Two-sided bounds on the three lowest ³P° levels of the two-electron ion with Z = 1.5

Two electrons move in continuous space around a fixed nucleus of charge 1.5. In atomic units,
H = p₁²/2 + p₂²/2 − 1.5/r₁ − 1.5/r₂ + 1/r₁₂.
The ³P° sector has L = 1, odd parity and antisymmetry in the positions of 1 and 2. Its continuum starts at E∞ = −1.125, the 1s energy of the one-electron ion. Enclose its lowest levels E₁ ≤ E₂ ≤ E₃, relative to the binding energies Bₖ = E∞ − Eₖ.

Bounds and the final ranges are rounded outwards (lower ends down, upper ends up). Gaps, shortfalls and percentages come from the printed numbers, unless stated otherwise.

Dropping the repulsion. Removing the positive term 1/r₁₂ lowers every level and leaves the hydrogenic energies −1.125/n₁² − 1.125/n₂², of which those with both particles above 1s lie in the continuum. So E₁ ≥ −1.406250 (1s2p), E₂ ≥ −1.250000 (1s3p), E₃ ≥ −1.195313 (1s4p) and E₄ ≥ −1.170000 (1s5p). These products are antisymmetrized. The radial functions begin 1s ∝ exp(−1.5r), 2p ∝ r exp(−0.75r), 3p ∝ r(1 − 0.25r) exp(−0.5r), 4p ∝ r(1 − 0.375r + 0.0281r²) exp(−0.375r) and 5p ∝ r(1 − 0.45r + 0.054r² − 0.0018r³) exp(−0.3r).

Bazley's projection. Part of the repulsion can be put back: summed over the lowest j of these states, Cauchy–Schwarz gives 1/r₁₂ ≥ Σ |m⟩(D⁻¹)ₘₙ⟨n| with Dₘₙ = ⟨m|r₁₂|n⟩. For 1s2p, 1s3p, 1s4p and 1s5p,
D ≈ [3.59, −1.10, −0.447, −0.266; −1.10, 8.42, −2.47, −1.01; −0.447, −2.47, 15.4, −4.23; −0.266, −1.01, −4.23, 24.4],
D⁻¹ ≈ [0.295, 0.0448, 0.0180, 0.00819; 0.0448, 0.133, 0.0256, 0.0104; 0.0180, 0.0256, 0.0734, 0.0140; 0.00819, 0.0104, 0.0140, 0.0439],
whose diagonal keeps 87%, 85%, 82% and 76% of their mean repulsions 0.339, 0.156, 0.0895 and 0.0578. Adding such a matrix, unrounded, to the j energies and diagonalizing gives the bounds below, for some of the j tried. States left out keep their energies, and are named in brackets where they set a bound.
j | up to | E₁ ≥ | E₂ ≥ | E₃ ≥ | E₄ ≥
1 | 1s2p | −1.250000 (1s3p) | −1.195313 (1s4p) | −1.170000 (1s5p) | −1.156250 (1s6p)
2 | 1s3p | −1.195313 (1s4p) | −1.170000 (1s5p) | −1.159393 | −1.156250 (1s6p)
3 | 1s4p | −1.170000 (1s5p) | −1.160164 | −1.156250 (1s6p) | −1.147960 (1s7p)
4 | 1s5p | −1.160164 | −1.156250 (1s6p) | −1.147960 (1s7p) | −1.142579 (1s8p)
5 | 1s6p | −1.160164 | −1.147960 (1s7p) | −1.142579 (1s8p) | −1.140036
9 | 1s10p | −1.160164 | −1.140036 | −1.134298 (1s11p) | −1.133292
10 | 1s11p | −1.160164 | −1.140036 | −1.133292 | −1.132813 (1s12p)
11 | 1s12p | −1.160164 | −1.140036 | −1.133292 | −1.131657 (1s13p)
12 | 1s13p | −1.160164 | −1.140036 | −1.133292 | −1.130740 (1s14p)
13 | 1s14p | −1.160164 | −1.140036 | −1.133292 | −1.130244
14 | 1s15p | −1.160164 | −1.140036 | −1.133292 | −1.130244

Temple and Lehmann. Take the bound on E₄, rounded down, as ρ = −1.13025. No level lies between E₃ and ρ, so (H − E₃)(H + 1.13025) ≥ 0. Any ψ with ⟨H⟩ < −1.13025 and variance σ² then gives E₃ ≥ ⟨H⟩ − σ²/(−1.13025 − ⟨H⟩). Temple's bound uses the third Rayleigh–Ritz function, and Lehmann's the function that maximizes the right-hand side, among
ψ = [w₂P(Ω) + w₁P(Ω − 2)] exp(−1.5r₁ − 0.096r₂) + w₂P(Ω − 2) exp(−1.7r₁ − 1.7r₂) − (1 ↔ 2),
where wⱼ = xⱼ + iyⱼ, and each P(n) is any polynomial of degree n in r₁, r₂, r₁₂ (absent for n < 0). For φ = w₂ exp(−1.5r₁ − 0.096r₂), with θᵢ the angle at particle i,
Hφ/φ ≈ −1.1296 − 1.308/r₂ + 1/r₁₂,
[H, r₁₂]φ/φ ≈ −3/r₁₂ + 1.5 cos θ₁ + 0.096 cos θ₂ + w₁/(w₂r₁₂),
so a factor 1 + 0.5r₁₂ cancels φ's pole at r₁₂ = 0. In ψ the exchange term adds a node there, which changes that factor to 1 + 0.25r₁₂. The table gives the Ritz upper bound, that function's variance, the two lower bounds, and the gap from Lehmann to Ritz.
Ω | terms | Ritz | σ² | Temple | Lehmann | gap/B₃ | seconds
1 | 4 | −0.0150 | 0.424 | – | – | – | 0.02
2 | 12 | −1.1321 | 3.07e-5 | −1.149 | −1.1348 | 0.34 | 0.06
3 | 28 | −1.13273 | 6.50e-5 | −1.159 | −1.13337 | 0.080 | 0.1
4 | 55 | −1.13296 | 5.40e-5 | −1.153 | −1.13335 | 0.049 | 0.3
5 | 96 | −1.13302 | 2.33e-5 | −1.1415 | −1.13330 | 0.035 | 0.8
6 | 154 | −1.13303 | 7.40e-6 | −1.1357 | −1.13325 | 0.027 | 2
7 | 232 | −1.13303 | 2.03e-6 | −1.13377 | −1.13317 | 0.017 | 5
Up to Ω = 1 the Ritz value exceeds −1.13025, so no lower bound is given. Interval arithmetic certifies −1.13317 ≤ E₃ ≤ −1.13303, and the upper bound gives the scale B₃ ≈ 0.00803.

A certificate of 10 terms:
ψ = (1 − 0.45r₂ − 0.0067r₁₂ + 0.037r₂² + 0.00058r₂r₁₂ − 0.00072r₂³ + 0.0000098r₁r₂² − 0.000011r₂²r₁₂ − 0.0000098r₁r₂r₁₂) w₂ exp(−1.5r₁ − 0.096r₂) + (−1.3r₂) w₂ exp(−1.7r₁ − 1.7r₂) − (1 ↔ 2)
has ⟨H⟩ ≈ −1.131364 and σ² ≈ 2.24e-6. Subtracting 2.24e-6/0.001114 gives E₃ ≥ −1.13338, which is 0.044 B₃ short of the upper bound. Refitting without each term in turn, with unrounded coefficients, multiplies the shortfall by 1.1, 1.6, 1.0, 2.8, 1.1, 5.1, 1.0, 1.1, 1.0, 1.0. With so few terms the bound is still weaker than Bazley's −1.133292.

Lehmann's bound on E₃ at Ω = 5, with other proved values of ρ, each rounded down, and its shortfall from the upper bound −1.13303:
level that ρ bounds, and how | ρ | E₃ ≥ | shortfall/B₃
E₄, Bazley, j = 10 | −1.132813 | −1.1389 | 0.73
E₄, as above | −1.13025 | −1.13330 | 0.034
Taking E∞ for ρ, as if no level lay between, would return −1.1289, which exceeds the upper bound and is false.

Level 2. The lower bound on E₃ now serves as ρ = −1.13317, with
ψ = [w₂P(Ω) + w₁P(Ω − 2)] exp(−1.5r₁ − 0.13r₂) + w₂P(Ω − 2) exp(−1.7r₁ − 1.7r₂) − (1 ↔ 2). Its first term has Hφ/φ ≈ −1.13345 − 1.24/r₂ + 1/r₁₂.
Ω | terms | Ritz | σ² | Temple | Lehmann | gap/B₂ | seconds
1 | 4 | −1.13798 | 8.12e-5 | −1.155 | −1.1447 | 0.47 | 0.02
2 | 12 | −1.13896 | 1.89e-4 | −1.172 | −1.1403 | 0.093 | 0.06
3 | 28 | −1.13927 | 1.87e-4 | −1.170 | −1.13977 | 0.035 | 0.2
4 | 55 | −1.13937 | 8.34e-5 | −1.153 | −1.13971 | 0.024 | 0.4
5 | 96 | −1.13940 | 2.47e-5 | −1.1434 | −1.13968 | 0.019 | 0.8
6 | 154 | −1.139406 | 5.96e-6 | −1.14037 | −1.13959 | 0.013 | 2
7 | 232 | −1.139407 | 1.24e-6 | −1.13961 | −1.139468 | 0.0042 | 6
At Ω = 2, by the unrounded values, Lehmann gives up about 0.0031 in ⟨H⟩ to cut σ² from 1.89e-4 to 1.19e-5. So −1.139468 ≤ E₂ ≤ −1.139407, and the upper bound gives the scale B₂ ≈ 0.01441.

A certificate of 9 terms:
ψ = (1 − 0.79r₂ − 0.04r₁₂ + 0.03r₁r₂ − 0.03r₁r₁₂ + 0.0011r₁₂² + 0.0028r₂³ − 0.0016r₁r₂² + 0.0016r₁r₂r₁₂) w₂ exp(−1.5r₁ − 0.13r₂) − (1 ↔ 2)
has ⟨H⟩ ≈ −1.135019 and σ² ≈ 8.82e-6. Subtracting 8.82e-6/0.001849 gives E₂ ≥ −1.13979, which is 0.027 B₂ short of the upper bound. Refitted without each term in turn, the shortfall grows by factors of 1.0, 1.8, 1.1, 1.1, 1.1, 1.1, 13, 1.1, 1.1.

Uncertified moments of three trial functions for E₂, where a cusp is the mean logarithmic slope of ψ at contact:
function | Ritz, Ω = 2 | Lehmann, Ω = 2 | Ritz, Ω = 7
⟨r₁⟩ = ⟨r₂⟩ | 13.28 | 20.92 | 12.48
⟨r₁₂⟩ | 25.58 | 40.86 | 24.00
⟨1/r₁₂⟩ | 0.05121 | 0.02655 | 0.05863
cusp in r₁ (Kato's value: −1.5) | −1.500 | −1.500 | −1.500

Level 1. The lower bound on E₂, rounded down, now serves as ρ = −1.1395, with
ψ = [w₂P(Ω) + w₁P(Ω − 2)] exp(−1.5r₁ − 0.42r₂) + w₂P(Ω − 2) exp(−1.7r₁ − 1.7r₂) − (1 ↔ 2). Its first term has Hφ/φ ≈ −1.2132 − 0.66/r₂ + 1/r₁₂.
Ω | terms | Ritz | σ² | Temple | Lehmann | gap/B₁ | seconds
0 | 1 | −1.1473 | 0.00412 | −1.68 | −1.68 | 16 | 0.02
1 | 4 | −1.1556 | 9.03e-4 | −1.212 | −1.210 | 1.7 | 0.02
2 | 12 | −1.1576 | 1.82e-4 | −1.168 | −1.1638 | 0.19 | 0.07
3 | 28 | −1.1578 | 4.03e-5 | −1.1601 | −1.1591 | 0.040 | 0.2
4 | 55 | −1.1578547 | 5.24e-6 | −1.15815 | −1.15801 | 0.0047 | 0.4
5 | 96 | −1.15785657 | 4.31e-7 | −1.157881 | −1.157869 | 3.8e-4 | 1
6 | 154 | −1.15785670 | 4.33e-8 | −1.1578591 | −1.1578579 | 3.7e-5 | 2
7 | 232 | −1.15785671 | 6.57e-9 | −1.15785707 | −1.15785692 | 6.4e-6 | 5
So −1.15785692 ≤ E₁ ≤ −1.15785671, and the upper bound gives the scale B₁ ≈ 0.03286.

A certificate of 8 terms:
ψ = (1 + 0.14r₁₂ − 0.026r₁r₂ + 0.026r₁r₁₂ − 0.013r₁₂² + 0.0037r₂³ + 0.00044r₁₂³) w₂ exp(−1.5r₁ − 0.42r₂) + (0.32r₁₂) w₂ exp(−1.7r₁ − 1.7r₂) − (1 ↔ 2)
has ⟨H⟩ ≈ −1.15682 and σ² ≈ 7.93e-5. Subtracting 7.93e-5/0.01732 gives E₁ ≥ −1.1614, which is 0.11 B₁ short of the upper bound. Refitted without each term in turn, the shortfall grows by factors of 5.2, 2.5, 2.0, 2.0, 1.7, 14, 1.3, 1.3. With so few terms the bound is still weaker than Bazley's −1.160164.

What mattered for E₁. With the space at Ω = 5 restricted in one way at a time, the unrounded bounds lie this far from the unrounded Ritz value at Ω = 7, in units of B₁:
restriction | terms | Ritz above | Lehmann below
full space | 96 | 4.0e-6 | 3.7e-4
without exp(−1.7r₁ − 1.7r₂) | 76 | 3.7e-5 | 0.0072
no r₁₂ in P | 41 | 0.0086 | 0.13
even powers of r₁₂ in P | 60 | 6.0e-4 | 0.066
P linear in r₁₂ | 68 | 5.0e-5 | 0.010
P quadratic in r₁₂ | 84 | 4.7e-6 | 6.6e-4
only the factor w₂ | 76 | 7.6e-6 | 9.3e-4
exact cusps for each factor and exponential | 73 | 2.1e-5 | 0.0032

Bazley's slack. At j = 14, with an eigenvector of about 0.760 1s3p − 0.611 1s2p − 0.22 1s4p + 0.0058 1s5p + …, the bound E₁ ≥ −1.160164 falls short of the best upper bound by 0.070 B₁. By the unrounded bounds, adding the single state 2s2p recovers 19% of the shortfall, 2s3p 1.1%, 2p3s 0.30%, 2p3d 15%, 3s3p 0.11% and 3p3d 2.1%. These gains needn't add, and these states together recover 38%.

What follows. Far out, the outer electron feels −0.5/r, so B = 0.125/ν² defines an effective quantum number ν. One unit of energy is about 27.211 eV, and the approximate values come from the lower ends. The last 3 columns show how far each lower bound falls short of the best upper one, divided by that level's scale.
k | Bₖ | ≈ Bₖ in eV | ν | no repulsion | Bazley | Lehmann
1 | 0.03285671 to 0.03285692 | 0.894 | 1.950 to 1.951 | 7.6 | 0.070 | 6.4e-6
2 | 0.014407 to 0.014468 | 0.392 | 2.939 to 2.946 | 7.7 | 0.044 | 0.0042
3 | 0.00803 to 0.00817 | 0.219 | 3.91 to 3.95 | 7.8 | 0.033 | 0.017